Delsarte–Yudin bounds for 102 pure states on ℂP⁷ with the long-range repulsion −√r

N = 102 pure states of a system with 8 levels act as classical particles. Unit vectors x and y have the distance r = √(1 − |⟨x,y⟩|²). The energy E sums −√r over all 5151 pairs, and E₀ is its minimum.

Bounds are rounded outwards (lower ones down, upper ones up). Gaps come from the printed bounds.

With t = |⟨x,y⟩|², a pair has f(t) = −(1 − t)^(1/4). The zonal polynomials of ℂP⁷ are P₁ = (8t − 1)/7, P₂ = (45t² − 18t + 1)/28, P₃ = (220t³ − 165t² + 30t − 1)/84, P₄ = (1001t⁴ − 1144t³ + 396t² − 44t + 1)/210, … By the addition theorem, each structure factor S_k = 1 + (1/51) Σ_pairs P_k(t) is a sum of squares. For h = Σ c_k P_k,
E = 5202 c₀ − 51 h(1) + Σ_pairs (f − h) + 51 Σ_(k≥1) c_k S_k,
so E₀ ≥ 5202 c₀ − 51 h(1) if h ≤ f and c₁, c₂, … ≥ 0.

Where should h touch f? The uniform moments are ⟨t^j⟩ = 1/8, 1/36, 1/120, … If S₁ to S_m vanished, a particle's 101 partners would have Σ t^j = 102⟨t^j⟩ − 1 = 47/4, 11/6, −3/20, … up to j = m. Rule m, the Gauss or Radau quadrature for these sums, puts w partners at each root t of a polynomial. As f's derivatives are nonnegative, its Hermite interpolant there is an h ≤ f. Each has c_k ≥ 0, and proves E₀ ≥ 51 Σ w f. The last column is the rule's own 1 + Σ w P_(m+1)(t), which no real configuration can make negative. All entries are calculated from the unrounded t and w.
m | polynomial | t (w) | f(t) | lower bound | S_(m+1)
1 | 404t − 47 | 0.116 (101) | −0.9696 | −4994.17 | −0.75
2 | t(141t − 22) | 0 (25.69), 0.156 (75.31) | −1.000, −0.9585 | −4991.528 | 1.1
At m = 3, 285t² + 222t − 31 has a root outside (0, 1). Rule 2 has S₄ = 1.1, S₅ = 0.87, S₆ = 1.1, S₇ = 0.97, S₈ = 1.0, and nothing negative up to k = 14, so by duality those degrees add nothing.

For an explicit h of degree 2, round the nodes to 0, 0.15, 0.15 (doubled where h is tangent). Calculated unrounded and shown to 7 decimals, f's divided differences are
order 0: −1, −0.9601846, −0.9601846
order 1: 0.2654361, 0.2824072
order 2: 0.1131411
h = −1 + 0.2654361t + 0.1131411t(t − 0.15)
= −1 + 0.2484649t + 0.1131411t²
= −0.9657991 + 0.2570062 P₁ + 0.0703989 P₂.
Here f − h = t(t − 0.15)² f⁽³⁾(ξ)/6 ≥ 0, h(1) = −0.638394 and E₀ ≥ −4991.53.

The best of 75 numerical descents has, numerically, 102 inequivalent sites, with t from 2×10⁻⁷ to 0.266. Its verified energy gives −4991.528 ≤ E₀ ≤ −4991.405. Random positions average −4973.38, so the correlation energy (the amount that the upper bound saves) is 18.03. Relative to the correlation energy, the gap is 15% at degree 1 and 0.68% at 2.

Of the remaining gap of 0.123, Σ (f − h) supplies 95.4% (all shares are uncertified, and from unrounded values). Here the trial's pairs are assigned to the relaxed optimum's nearest shell in t:
r | partners, relaxed | partners, trial | share of gap
0.919 | 75.3 | 68.69 | 58.3%
1.000 | 25.7 | 32.31 | 37.1%
The S_k supply 4.6%. Forbidding P_k at degree 2 adds the last column to the relative gap. A 0 means zero within the solvers' tolerance.
k | c_k | relaxed S_k | trial S_k | share of gap | loss
1 | 0.257 | 0 | 1.3×10⁻⁶ | under 0.1% | 885%
2 | 0.0710 | 0 | 0.0015 | 4.6% | 15%

No slack term can exceed the gap, so a ground state has every r ≥ 0.31 (by interval bounds on the last f − h; the trial's least is 0.857) and S₁ ≤ 0.123/(51c₁) ≤ 0.0094.